Closed-walk bounds for the Kitaev model on a 2/7-depleted square lattice, K = (1, 2, 3, 3)

Spins 1/2, with their three Pauli matrices Γ, sit on an infinite square lattice with 2/7 of its sites removed. Its 2D cell has five sites (A1, A2, B1, B2, C), and C(−1,0) is C shifted by (−1,0) cells. Each cell's six bonds form four symmetry classes:
class 1, K₁ = 1: A1–B1, A2–B2 (making dimers)
class 2, K₂ = 2: A1–A2 (making dimers)
class 3, K₃ = 3: A1–C, A2–C(−1,0) (making three-site paths)
class 4, K₄ = 3: B1–B2(0,−1) (making dimers)
A site uses a different Γ for each of its bonds in H = Σ K ΓᵢΓⱼ. Bound the ground-state energy per site, e, without assuming a flux sector.

Bounds are rounded outwards (lower ones down, upper ones up). Gaps come from the printed bounds.

Kitaev's mapping turns H into free Majorana fermions with conserved bond signs uᵢⱼ = −uⱼᵢ = ±1. For the best signs, e = −⟨|ε|⟩/2, averaged over the eigenvalues ε of Mᵢⱼ = iKuᵢⱼ. Row sums show |ε| ≤ 6. The moments μₙ = ⟨εⁿ⟩ count closed walks, and odd loops cancel against their reverses. Let w₁ be the mean product of iu around these loops, from −1 (π flux) to 1:
w₁: A1–A2–B2–B1(0,1)–A1(0,1)–C(0,1)–A2(1,1)–A1(1,1)–B1(1,1)–B2(1,0)–A2(1,0)–C, one dodecagon a cell
With ΣK² = 14 at A1, 10 at B1 and 18 at C,
  μ₂ = 66/5
  μ₄ = 262
  μ₆ = 30852/5
  μ₈ = 794398/5
  μ₁₀ = 21450156/5
  μ₁₂ = 595084748/5 + (69984/5)w₁
  μ₁₄ = 16791416232/5 + (7674912/5)w₁
  μ₁₆ = 479329792222/5 + (515922048/5)w₁

Cauchy–Schwarz gives e ≥ −√μ₂/2 ≥ −1.8166. An even polynomial that touches t = |ε| from above at 2 and 5 uses more:
  5900 + 2211t² − 68t⁴ + t⁶ − 6860t = (t − 2)²(t − 5)²(59 + 14t + t²) ≥ 0.
Averaging gives 6860⟨|ε|⟩ ≤ 117198/5 for any flux. So e ≥ −58599/34300 > −1.7085.

For a trial sector, take u = 1 along each bond as listed, but −1 on A2–B2, repeated by (1,1) and (1,−1). Then w₁ = −1, and this sector has μ₄ = 262 and μ₆ = 30852/5. Hölder's inequality gives e ≤ −√(μ₂³/μ₄)/2 ≤ −1.4814, and polynomials under |ε| of degree 8, 12, 16, 20 and 60 give −1.6165, −1.6375, −1.6486, −1.6555 and −1.6637. An uncertified band sum is −1.6647.

Any even polynomial above |ε| on [0, 6] bounds e from below once every loop is given its worst flux. A linear program picks one of each degree, and Sturm's theorem checks it. The last two columns describe the uncertified optimum.
degree | loop types | e ≥ | relative gap to −1.6637 | touches at t | w₁
2 | 0 | −1.8166 | 9.2% | 3.6 | –
4 | 0 | −1.7415 | 4.7% | 3.1, 6.0 | –
6 | 0 | −1.7034 | 2.4% | 2.4, 5.0 | –
8 | 0 | −1.6941 | 1.8% | 2.2, 4.6, 6.0 | –
10 | 0 | −1.6806 | 1.0% | 1.6, 3.6, 5.3 | –
12 | 1 | −1.6768 | 0.79% | 1.4, 3.4, 5.2, 6.0 | −1
14 | 1 | −1.6720 | 0.50% | 1.1, 3.1, 4.5, 5.4 | −1
16 | 1 | −1.6710 | 0.44% | 1.0, 3.0, 4.3, 5.4, 6.0 | −1
18 | 2 | −1.6696 | 0.35% | 0.9, 2.8, 3.8, 4.9, 5.5 | −1
20 | 3 | −1.6691 | 0.32% | 0.9, 2.7, 3.6, 4.7, 5.4, 6.0 | −1

The best lower bound is the table's entry for degree 20, from a separate polynomial that isn't printed. So −1.6691 ≤ e ≤ −1.6637. The 0.0054 between the bounds is too wide for this energy argument to fix the sign of w₁.